Pair binding on a seven-site cluster with 10 bonds in the repulsive Hubbard model, over a range of U

The seven sites have one orbital each, and the 10 bonds are 1–2–…–7, 1–4, 1–5, 2–5 and 3–5. The Hamiltonian is H = −t Σ hᵢⱼ + U Σ nᵢ↑nᵢ↓, where hᵢⱼ = Σσ (c†ᵢσ cⱼσ + h.c.) hops along a bond. Here t = 1, so energies are in units of t.

E(N) is the lowest energy of this finite model with N electrons, and Δ = E(8) + E(6) − 2E(7) is negative when a pair binds. What is its sign throughout 0.5 ≤ U ≤ 2?

Lower bounds are rounded down, intervals where Δ's sign is proved are rounded inwards, and those that contain a change of sign outwards. Percentages come from the printed intervals.

The one-electron levels are −3.332, −1.095, 0 (twice), 0.600, 1.827 and 2, so seven free electrons leave an open shell, with three in the two orbitals at 0. Values on a grid prove nothing in between, but each E is a minimum of functions linear in U, and so is concave. It therefore lies above the chord through any two lower bounds, between their points, and below the straight line ⟨H(U)⟩ of any one trial state, whose slope is that state's number of doubly occupied sites. The lower bounds below come from verified Cholesky factorizations (the numbers of multiplets are 1225 for N = 6, 1225 for N = 7 and 1225 for N = 8; 7.9 s in all), and the lines from the lowest state at each point, rounded upwards.

U | E(6) ≥ | line above E(6) | E(7) ≥ | line above E(7) | E(8) ≥ | line above E(8)
0.5 | −8.3541 | −8.8255 + 0.9432U | −8.0113 | −8.8237 + 1.625U | −7.6708 | −8.8207 + 2.3002U
0.6 | −8.2608 | −8.8135 + 0.9214U | −7.8500 | −8.8102 + 1.6006U | −7.4421 | −8.8059 + 2.2732U
0.7 | −8.1698 | −8.7996 + 0.9U | −7.6912 | −8.7943 + 1.576U | −7.2161 | −8.7883 + 2.2462U
0.8 | −8.0808 | −8.7839 + 0.8791U | −7.5348 | −8.7758 + 1.5514U | −6.9929 | −8.768 + 2.219U
1 | −7.9091 | −8.7475 + 0.8385U | −7.2295 | −8.7313 + 1.5019U | −6.5545 | −8.7189 + 2.1646U
1.2 | −7.7453 | −8.7049 + 0.7998U | −6.9341 | −8.6764 + 1.452U | −6.1271 | −8.6588 + 2.1099U
1.3 | −7.6663 | −8.6815 + 0.7811U | −6.7902 | −8.6451 + 1.427U | −5.9175 | −8.6246 + 2.0826U
1.4 | −7.5891 | −8.6568 + 0.7628U | −6.6487 | −8.6111 + 1.4018U | −5.7106 | −8.5878 + 2.0553U
1.5 | −7.5137 | −8.6309 + 0.7449U | −6.5098 | −8.5745 + 1.3766U | −5.5064 | −8.5483 + 2.0281U
1.6 | −7.4401 | −8.6039 + 0.7275U | −6.3734 | −8.5352 + 1.3512U | −5.3050 | −8.5063 + 2.001U
1.8 | −7.2980 | −8.5468 + 0.6939U | −6.1083 | −8.4485 + 1.3002U | −4.9102 | −8.4149 + 1.9472U
2 | −7.1625 | −8.4862 + 0.662U | −5.8534 | −8.3509 + 1.2488U | −4.5261 | −8.3145 + 1.8943U

The lines above E(7) from U = 1.8 and 2 meet at U ≈ 1.89883, at a height of −5.9796. The rival chord, under the mean of E(6) and E(8), is at −5.9757 there and clears both ends too, so Δ > 0 on that whole interval. Between U = 1 and 1.2, the chord under E(7) minus the line −8.7332 + 1.50155U above the mean of E(6) and E(8) goes from 0.00215 to −0.00276, which gives Δ < 0 from 1 up to 1.0875. Between U = 1.8 and 1.6, the chord under the mean of E(6) and E(8) minus the line −8.4485 + 1.3002U above E(7) goes from 0.00404 to −0.00437, which gives Δ > 0 from 1.8 down to 1.7040. The points were chosen one at a time, each near the middle of a long stretch that was still open. Using every interval's chords and the lines from its two ends, they decide this much:

point added | proved | share of the range left open
0.5 and 2 | Δ < 0 on (0.5, 0.505); Δ > 0 on (1.955, 2) | 97%
1 | Δ < 0 on (0.5, 0.516) and (0.966, 1.017); Δ > 0 on (1.936, 2) | 91%
1.5 | Δ < 0 on (0.5, 0.5163), (0.9654, 1.0345) and (1.4991, 1.5006); Δ > 0 on (1.8912, 2) | 87%
1.2 | Δ < 0 on (0.5, 0.5163), (0.9654, 1.0875), (1.1129, 1.2476) and (1.4983, 1.5006); Δ > 0 on (1.8912, 2) | 74%
0.8 | Δ < 0 on (0.5, 0.5284), (0.7514, 0.8847), (0.9139, 1.0875), (1.1129, 1.2476) and (1.4983, 1.5006); Δ > 0 on (1.8912, 2) | 61%
1.6 | Δ < 0 on (0.5, 0.5284), (0.7514, 0.8847), (0.9139, 1.0875), (1.1129, 1.2476) and (1.4983, 1.5022); Δ > 0 on (1.5694, 1.6238) and (1.8747, 2) | 56%
1.8 | Δ < 0 on (0.5, 0.5284), (0.7514, 0.8847), (0.9139, 1.0875), (1.1129, 1.2476) and (1.4983, 1.5022); Δ > 0 on (1.5694, 1.6815) and (1.704, 2) | 41%
1.4 | Δ < 0 on (0.5, 0.5284), (0.7514, 0.8847), (0.9139, 1.0875), (1.1129, 1.2692), (1.3482, 1.4463) and (1.48, 1.5022); Δ > 0 on (1.5694, 1.6815) and (1.704, 2) | 32%
0.6 | Δ < 0 on (0.5, 0.6619), (0.7292, 0.8847), (0.9139, 1.0875), (1.1129, 1.2692), (1.3482, 1.4463) and (1.48, 1.5022); Δ > 0 on (1.5694, 1.6815) and (1.704, 2) | 22%
1.3 | Δ < 0 on (0.5, 0.6619), (0.7292, 0.8847), (0.9139, 1.0875), (1.1129, 1.4463) and (1.48, 1.5022); Δ > 0 on (1.5694, 1.6815) and (1.704, 2) | 16%
0.7 | Δ < 0 on (0.5, 0.8847), (0.9139, 1.0875), (1.1129, 1.4463) and (1.48, 1.5022); Δ > 0 on (1.5694, 1.6815) and (1.704, 2) | 12%

Δ changes sign somewhere in 1.5022 ≤ U ≤ 1.5694. Repulsion alone thus binds a pair here: at U = 1, two copies of the cluster gain at least 0.0043 (in units of t) by holding 6 and 8 electrons instead of 7 each.